N-representability conditions along a potential curve: starting from 5 electrons in 4 orbitals of the radical [NH]CCl

We compare three geometries.
A. The radical CH₃ClN (SMILES [NH]CCl). Bond lengths in Å: N–H4 1.01.
B. The radical CH₃ClN, with its N–H4 bond stretched from 1.01 to 1.45 Å.
C. The radical CH₃ClN, with its N–H4 bond stretched from 1.01 to 2.10 Å.

We keep 5 electrons in 4 atom-centred combinations of ROHF/6-31G orbitals of the doublet, and freeze the other 28. They are 1 = sp(N), 2 = sp(N→H4), 3 = s(H4), 4 = p(N). At C, 2 = p(N→H4) and 4 = pz(N).

H = Σ h_pq E_pq + ½ Σ (pq|rs)(E_pq E_rs − δ_qr E_ps), where E_pq = a_p†a_q + b_p†b_q, and a and b annihilate up and down electrons. Our bounds are for this finite model, defined by these rounded integrals, with h_pq = h_qp, (pq|rs) = (qp|rs) = (rs|pq) and all others zero. All energies are in millihartree. H leaves out the nuclear repulsion and the frozen electrons' energy, which change with the geometry, so only the gaps can be compared between geometries. Each integral is given at A/B/C.
h11 = −2876/−2901/−2888, h22 = −3157/−2823/−2555, h33 = −2055/−1803/−1485, h44 = −2680/−2578/−2489, h12 = −189/−194/−103, h13 = −107/−100/−35, h23 = −428/−159/−27
(11|11) = 745/763/764, (11|22) = 635/629/627, (11|33) = 362/309/251, (11|44) = 596/614/630, (22|22) = 938/787/677, (22|33) = 524/394/279, (22|44) = 671/630/599, (33|33) = 796/711/623, (33|44) = 390/318/244, (44|44) = 642/650/660
(12|12) = 53/75/96, (13|13) = 10/3/1, (14|14) = 71/89/101, (23|23) = 16/10/6, (24|24) = 69/48/35, (34|34) = 6/3/1
(11|12) = 18/3/−4, (11|13) = 31/14/0, (11|23) = −22/−25/−21, (22|12) = 49/62/32, (22|13) = 2/6/0, (22|23) = 0/−16/−19, (33|12) = 29/46/37, (33|13) = −41/−16/−6, (33|23) = 34/5/−12, (44|12) = 22/23/11, (44|13) = 15/9/0, (44|23) = −11/−18/−18
(12|13) = −7/−8/−6, (12|23) = 5/6/3, (13|23) = −5/0/1, (14|24) = 36/28/12, (14|34) = 7/5/1, (24|34) = 5/1/−1

We want one set of conditions that bounds the energy E of the lowest doublet well at all three geometries. Which are needed where? The variational 2-RDM (two-electron reduced density matrix) lower bound, or bootstrap, is a semidefinite program. Its unknowns are the one- and two-body moments (expectation values), and it minimizes ⟨H⟩ under conditions that the true state meets. The moments that it finds, the minimizer, need not be those of any state. They can be taken real, and averaged over spin rotations and the changes of orbitals' signs that leave H unchanged. For an open shell, averaging over rotations makes the program smaller but the bound weaker. We start with the sum rules ⟨N⟩ = 5, ⟨E_pq N⟩ = 5⟨E_pq⟩ and ⟨S²⟩ = ¾, and with ⟨O†O⟩ ≥ 0 for every O that removes two electrons (the P condition), adds two (Q) or moves one (G). At each step we try further conditions, going on to larger ones, up to a limit, if none gains much. We shortlist them by their results, and from that list keep the cheapest that lowers the largest gap at least nine tenths as much as the best.

For orbital 1, say, α1 = a1†a1, β1 = b1†b1, α1′ = 1 − α1, n1 = E11, m1 = 2 − n1, q1 = n1 − 1, S1 is its spin, and s1 projects on single occupation. Numbers are computed in floating point unless they are called proved. Proved bounds are rounded outwards. Unproved energies and gains can be off by 1 in their last digit, as we round them so that they add up. Working uses the printed numbers, an expectation value given without working uses the unrounded moments, and a 0 may be a small number rounded.

The upper bounds come from trial states. Their main configurations are given as the number of electrons in each orbital, with their weights rounded down.
At A, the lowest doublet eigenvector is at −9092.702, with 2111 55.5%, 2201 33.8%, 2021 10.3%, 1121 0.11%, 1211 0.04%, 0221 0.03%.
At B, the lowest doublet eigenvector is at −8303.366, with 2111 66.5%, 2201 24.1%, 2021 8.9%, 1121 0.21%, 0221 0.06%, 1211 0.02%.
At C, the lowest doublet eigenvector is at −7704.769, with 2111 85.3%, 2201 9.0%, 2021 5.2%, 1121 0.12%, 1211 0.10%, 0221 0.06%.

Step 1. P, Q and G leave gaps of 1.128, 1.308 and 3.785.

We look at A. We show a few of the moments, rounded, in units of 10⁻⁴. We mostly pick ones that differ a lot from the trial state's, or that a test below depends on.
moment | meaning | trial state | minimizer
q4 | excess electrons in p(N) | 0 | 29
s4 | p(N) singly occupied | 10000 | 9971
S2·S3 | spin correlation of sp(N→H4) and s(H4) | −4149 | −4167
S2·S4 | spin correlation of sp(N→H4) and p(N) | 263 | 371
S3·S4 | spin correlation of s(H4) and p(N) | −287 | −372
E21 | an electron from sp(N) to sp(N→H4) | −225 | −222
E21² | a pair from sp(N) to sp(N→H4) | −112 | −188
Against the trial state, the minimizer changes the terms of H that move no electrons by −0.69. Among the others, it saves most on moving a pair from sp(N) to sp(N→H4) (−0.41), then an electron from sp(N) to sp(N→H4) (−0.30), then two electrons from sp(N) to sp(N→H4) and s(H4) (−0.17).

To find the numbered tests, we scan thousands of simple inequalities at the minimizer, and pick a few that it breaks, favouring short ones with a large estimated gain.

Erdahl's T2 condition is ⟨O†O + OO†⟩ ≥ 0 for any sum O of products of a creator followed by two annihilators. The three-body terms cancel.
(1) This tests the amplitude for moving an electron from sp(N) to sp(N→H4) with the T2 operators u = a4†a2a3, v = a4†a1a3 and w = b4†b2a3, writing (u,v) for ⟨u†v + vu†⟩.
(u,u) = ⟨α2α3α4′ + α2′α3′α4⟩ = ⟨¼ + ¼ q2q3 − ¼ q2q4 − ¼ q3q4 + ⅓ S2·S3 − ⅓ S2·S4 − ⅓ S3·S4⟩ = 2500 + ¼(−4413) − ¼(−2) − ¼(0) + ⅓(−4167) − ⅓(371) − ⅓(−372) ≈ 8.6
(v,v) = ⟨α1α3α4′ + α1′α3′α4⟩ = ⟨¼ + ¼ q3 − ¼ q4 − ¼ m1q3 + ¼ m1q4 − ¼ q3q4 + ⅓ S1·S3 − ⅓ S1·S4 − ⅓ S3·S4⟩ = 2500 + ¼(−2330) − ¼(29) − ¼(21) + ¼(27) − ¼(0) + ⅓(−3) − ⅓(4) − ⅓(−372) ≈ 2033
(w,w) = ⟨β2α3β4′ + β2′α3′β4⟩ = ⟨¼ + ¼ q2q3 − ¼ q2q4 − ¼ q3q4 − ⅓ S2·S3 − ⅓ S2·S4 + ⅓ S3·S4⟩ = 2500 + ¼(−4413) − ¼(−2) − ¼(0) − ⅓(−4167) − ⅓(371) + ⅓(−372) ≈ 2539
(u,v) = ⟨a2†a1α3 − a2†a1α4⟩ = ⟨⅙ E21q3 − ⅙ E21q4 − ⅙ E31E23 + ⅙ E41E24⟩ = ⅙(−142) − ⅙(15) − ⅙(323) + ⅙(−61) ≈ −90
(u,w) = ⟨a2†b4†b2a4⟩ = ⟨−⅔ S2·S4⟩ = −⅔(371) ≈ −247
(v,w) = ⟨a4†b2†b4a1⟩ = ⟨⅙ E21 + ⅙ E21q4 + ⅓ E41E24⟩ = ⅙(−222) + ⅙(15) + ⅓(−61) ≈ −55
For O = 15u + v + w, (O,O) = 225(8.6) + 2033 + 2539 + 30(−90) + 30(−247) + 2(−55) = −3713, which is impossible. The trial state gives 1289. Mixing in 3713/5002 ≈ 74% of the trial state would repair it, so alone it can close at most that much of the gap.

We look at B.
moment | meaning | trial state | minimizer
S2·S3 | spin correlation of sp(N→H4) and s(H4) | −4922 | −4971
S2·S4 | spin correlation of sp(N→H4) and p(N) | 552 | 770
S3·S4 | spin correlation of s(H4) and p(N) | −626 | −786
E21² | a pair from sp(N) to sp(N→H4) | −151 | −228
E21E31 | electrons from sp(N) to sp(N→H4) and from sp(N) to s(H4) | 289 | 412
Against the trial state, the minimizer changes the terms of H that move no electrons by −1.64. Among the others, it saves most on moving a pair from sp(N) to sp(N→H4) (−0.57), then two electrons from sp(N) to sp(N→H4) and s(H4) (−0.20).

(2) W = 5 S2·S3 − 3 S2·S4 vanishes unless sp(N→H4) has an unpaired electron. If only orbital 3 has one too, W ≥ −15/4, and if only 4 has, W ≥ −¾. If both have, W is ½ in the quartet and −4 or 3 in the doublets. So W ≥ −4 s2.
⟨4 s2 + 5 S2·S3 − 3 S2·S4⟩ = 4(6667) + 5(−4971) − 3(770) = −497, which is impossible. The trial state gives 446. So alone it can close at most 497/943 ≈ 53% of the gap.

We look at C.
moment | meaning | trial state | minimizer
S2·S3 | spin correlation of p(N→H4) and s(H4) | −5862 | −6134
S2·S4 | spin correlation of p(N→H4) and pz(N) | 1533 | 1918
S3·S4 | spin correlation of s(H4) and pz(N) | −2076 | −2252
E21² | a pair from sp(N) to p(N→H4) | −121 | −145
E21E31 | electrons from sp(N) to p(N→H4) and from sp(N) to s(H4) | 334 | 407
Against the trial state, the minimizer changes the terms of H that move no electrons by −5.42. Among the others, it saves most on moving a pair from sp(N) to p(N→H4) (−0.23), then two electrons from sp(N) to p(N→H4) and s(H4) (−0.09).

(3) W = 3 S2·S3 − 5 S2·S4 vanishes unless p(N→H4) has an unpaired electron. If only orbital 3 has one too, W ≥ −9/4, and if only 4 has, W ≥ −5/4. If both have, W is −½ in the quartet and −3 or 4 in the doublets. So W ≥ −3 s2.
⟨3 s2 + 3 S2·S3 − 5 S2·S4⟩ = 3(8627) + 3(−6134) − 5(1918) = −2111, which is impossible. The trial state gives 400. So alone it can close at most 2111/2511 ≈ 84% of the gap.

T1 is like T2, but for products of three annihilators. Braces limit O to some orbitals. Three sets in braces give the orbitals for each of O's three factors.
A condition's cost is its number of Lagrange multipliers: one for an equation or inequality, and r(r + 1)/2 for each spin block with r rows, which makes 424 for P, Q and G. Its gain is the rise in the bound when we add it and solve again.
To search for good orbitals for a type of condition, we estimate the gains of many choices at one geometry, solve with up to three of the most promising, and list the best at that geometry. Other candidates may just take the orbitals of a numbered test. In all we solve with 12 conditions, and list 9.
condition | cost | gain at A | gain at B | gain at C | largest gap
(1) alone | 1 | 0.322 | 0.210 | 0.000 | 3.785
(2) alone | 1 | 0.000 | 0.156 | 2.067 | 1.718
(3) alone | 1 | 0.000 | 0.000 | 2.003 | 1.782
T1 on {1,2} | 3 | 0.000 | 0.000 | 0.000 | 3.785
T1 on {2}{3}{4} | 4 | 0.293 | 0.574 | 3.165 | 0.835
T2 on {4}†{2}{3} | 4 | 0.274 | 0.591 | 3.189 | 0.854
T2 on {4}†{2}{1,3} | 13 | 0.662 | 0.848 | 3.191 | 0.594
(2) for every choice of orbitals | 24 | 0.000 | 0.156 | 2.067 | 1.718
(3) for every choice of orbitals | 24 | 0.000 | 0.000 | 2.003 | 1.782
We keep T1 on {2}{3}{4}, and the gaps become 0.835, 0.734 and 0.620.

Step 2. The largest gap is at A.
moment | meaning | trial state | minimizer
m1 | holes in sp(N) | 21 | 44
s4 | p(N) singly occupied | 10000 | 9983
S3·S4 | spin correlation of s(H4) and p(N) | −287 | −296
E31 | an electron from sp(N) to s(H4) | 321 | 375
E42E34 | electrons from sp(N→H4) to p(N) and from p(N) to s(H4) | −4631 | −4687

(4) This tests the amplitude for moving a pair from sp(N→H4) to s(H4) with the T2 operators u = b2†a3a4, v = b3†a2a4 and w = b3†a3a4.
(u,u) = ⟨β2′α3α4 + β2α3′α4′⟩ = ⟨¼ − ¼ q2q3 − ¼ q2q4 + ¼ q3q4 + ⅓ S2·S3 + ⅓ S2·S4 + ⅓ S3·S4⟩ = 2212
(v,v) = ⟨α2β3′α4 + α2′β3α4′⟩ = ⟨¼ − ¼ q2q3 + ¼ q2q4 − ¼ q3q4 + ⅓ S2·S3 + ⅓ S2·S4 + ⅓ S3·S4⟩ = 2213
(w,w) = ⟨α3β3′α4 + α3′β3α4′⟩ = ⟨½ s3 + ⅔ S3·S4⟩ = 2582
(u,v) = ⟨−a3†b3†b2a2⟩ = ⟨−½ E32²⟩ = −1873
(u,w) = ⟨b3†b2 − b3†b2α3 − b3†b2α4⟩ = ⟨⅙ E32 − ½ E32n3 − ⅓ E32q4 − ⅙ E42E34⟩ = 672
(v,w) = ⟨−a3†a2β3 + a3†a2α4⟩ = ⟨⅙ E32 − ½ E32n3 + ⅙ E32q4 − ⅙ E42E34⟩ = 674
For O = 2u + 2v − w, (O,O) = 4(2212) + 4(2213) + 2582 + 8(−1873) − 4(672) − 4(674) = −86, which is impossible. The trial state gives 16.6.

Doublet or quartet limits O to that spin. We can ask that a few orbitals have a positive reduced density matrix, with only the electron numbers and spins that the other orbitals can complete. Its higher moments are new unknowns, shared with any other condition on those orbitals.
We solve with 15 conditions, and list 9.
condition | cost | gain at A | gain at B | gain at C | largest gap
T2 on {4}†{2,3}{2,3} | 11 | 0.073 | 0.017 | 0.169 | 0.762
T2 on {4}†{2}{1,3} | 13 | 0.369 | 0.274 | 0.026 | 0.594
quartet T2 on {2,3}†{2,4}{3,4} | 21 | 0.082 | 0.005 | 0.191 | 0.753
T1 on {4}{2,3}{2,3,4} | 22 | 0.076 | 0.001 | 0.172 | 0.759
(4) for every choice of orbitals | 24 | 0.058 | 0.000 | 0.000 | 0.777
T1 on {4}{1,3}{2,3} | 34 | 0.483 | 0.293 | 0.217 | 0.441
T1 on {1,2,3} | 37 | 0.189 | 0.231 | 0.142 | 0.646
T2 on {4}†{2,3}{1,2,3} | 42 | 0.459 | 0.309 | 0.245 | 0.425
density matrix of {2,3,4} | 69 | 0.543 | 0.387 | 0.383 | 0.347
We keep the density matrix of {2,3,4}, and the gaps become 0.292, 0.347 and 0.237.

T2′ extends T2 by letting each of its two squares add its own single annihilators, on any of the same orbitals, to O.
The non-parallelity error, the largest gap less the smallest, has gone from 2.657 to 0.110. For comparison, P, Q and G would leave 0.155, 0.283 and 0.233 with all of T1 at a cost of 220, or 0.000, 0.000 and 0.000 with all of T2′ at a cost of 2928.

For the member of the multiplet with Sz = S, which S₊ annihilates, instead of the average over rotations, P, Q and G alone would cost 1156 and leave an energy gap of 0.000 at A, 0.000 at B and 0.000 at C.

For the conditions that we kept, the Lagrange multipliers write H as a constant plus terms with nonnegative expectation values (a sum-of-squares certificate, too long to print). Rounding them and the trial states, checking in exact arithmetic and rounding the result outwards proves −9092.995 ≤ E(A) ≤ −9092.701, −8303.714 ≤ E(B) ≤ −8303.365 and −7705.007 ≤ E(C) ≤ −7704.768.
Evaluating the certificate in the trial state shows where the remaining gap at B is, rounded so as to add up: 0.032 in P, 0.100 in Q, 0.118 in G and 0.097 in the density matrix of {2,3,4}. The other condition has under 0.001.